Four-photon Rabi model with a Kerr term: can a converged truncation be trusted?

A doublet (σz = ±1, σ₊ = σ₋† = |↑⟩⟨↓|) couples to an untruncated oscillator a. In units of a's quantum,
H = a†a + 2.5σz + 0.06a†²a² + 0.02(a⁴ + a†⁴)(σ₊ + σ₋).
Among the states that H connects to |2,↓⟩ (two quanta), the lowest level seems to settle when a few are kept. Is that plateau the sector's ground energy?

Bounds are rounded outwards (lower ones down, upper ones up). Gaps and percentages come from the printed numbers, and the percentage for the plateau is rounded up.

a⁴σ₊ annihilates |2,↓⟩, and a†⁴σ₊ and a†⁴σ₋ alternately generate |2,↓⟩, |6,↑⟩, |10,↓⟩, |14,↑⟩, |18,↓⟩, …. In this chain d(n) = ⟨n|H|n⟩ and β(n) = ⟨n−1|H|n⟩², counting sites from 0.
|8j+2,↓⟩: d(2j) = (8j+2) − 2.5 + 0.06(8j+2)(8j+1) = 3.84j² + 9.44j − 0.38, β(2j) = 0.0004(8j+2)(8j+1)(8j)(8j−1).
|8j+6,↑⟩: d(2j+1) = (8j+6) + 2.5 + 0.06(8j+6)(8j+5) = 3.84j² + 13.28j + 10.3, β(2j+1) = 0.0004(8j+6)(8j+5)(8j+4)(8j+3).
Thus d = −0.38, 10.3, 12.9, 27.42, 33.86, 52.22, 62.5, 84.7, … and β = 0, 0.144, 2.016, 9.6096, 29.376, 70.224, 143.52, 263.088, ….

Cut after sites 1, 2, 3, 4, 6 and 8, the chain gives the upper bounds −0.39346616, −0.39365963, −0.39366487, −0.39366504, −0.39366505 and −0.39366505.

Further along, a flat wave of alternating sign has about this energy:
n | (d(n) + d(n+1))/2 | β(n+1) | β(n+2) | mean d minus both √β
2 | 20.16 | 9.6096 | 29.376 | 11.6
4 | 43.04 | 70.224 | 143.52 | 22.7
10 | 157.76 | 1566.576 | 2210.88 | 71.2
20 | 502.56 | 20386.128 | 24529.824 | 203
40 | 1768.16 | 292875.792 | 322419.552 | 659
100 | 10172.96 | 10708470.864 | 11138372.256 | 3563
200 | 39540.96 | 167556973.584 | 170914310.496 | 13523
400 | 155876.96 | 2651053275.024 | 2677588490.976 | 52643

For any weight q > 0, a link can lower the energy by at most qψ(n)² + (β/q)ψ(n−1)², by a completed square. So H ≥ diag R, with R(n) = d(n) − q(n) − β(n+1)/q(n+1) and q(0) = 0. The weights q(2j) = 0.05(8j+2)(8j+1) and q(2j+1) = 0.05(8j+6)(8j+5) give, for n ≥ 1,
R(2j) = 3.84j² + 9.44j − 0.38 − 0.05(8j+2)(8j+1) − 0.008(8j+4)(8j+3) = 0.128j² + 7.792j − 0.576,
R(2j+1) = 3.84j² + 13.28j + 10.3 − 0.05(8j+6)(8j+5) − 0.008(8j+8)(8j+7) = 0.128j² + 7.92j + 8.352.
So the lowest energy is E ≥ R(0) = −0.476.

Now keep up to 5 sites exact. Beyond site 4, R(n) ≥ R(6) = 23.952 ≥ x = −0.39368, so there the pivots of H − x, eliminated inwards by p(n) = d(n) − x − β(n+1)/p(n+1), are at least q(n). From q(5) = 23.1, rounding down:
p(4): 34.25368 − 70.224/23.1 → 31.21368
p(3): 27.81368 − 29.376/31.21368 → 26.87255
p(2): 13.29368 − 9.6096/26.87255 → 12.93608
p(1): 10.69368 − 2.016/12.93608 → 10.53783
p(0): 0.01368 − 0.144/10.53783 → 0.00001
All are positive, so E ≥ −0.39368. Each row below is a separate certificate, whose pivots keep more digits than the worked ones. With S = d(0) − E ≈ 0.0137:
last site kept | lower (pivots) | upper (chain cut there) | gap/S | time
1 | −0.39406 | −0.39346 | 0.044 | 5 ms
2 | −0.393677 | −0.393659 | 0.0013 | 6 ms
3 | −0.39366528 | −0.39366487 | 3.0e-5 | 5 ms
4 | −0.393665064 | −0.393665045 | 1.4e-6 | 6 ms

So the plateau is the lowest level, to within 0.0002% of S. The last trial state peaks on site 0, |2,↓⟩, with ⟨a†a⟩ ≈ 2.01 and ⟨σz⟩ ≈ −0.997 (uncertified). The first bound is short by 601% of S.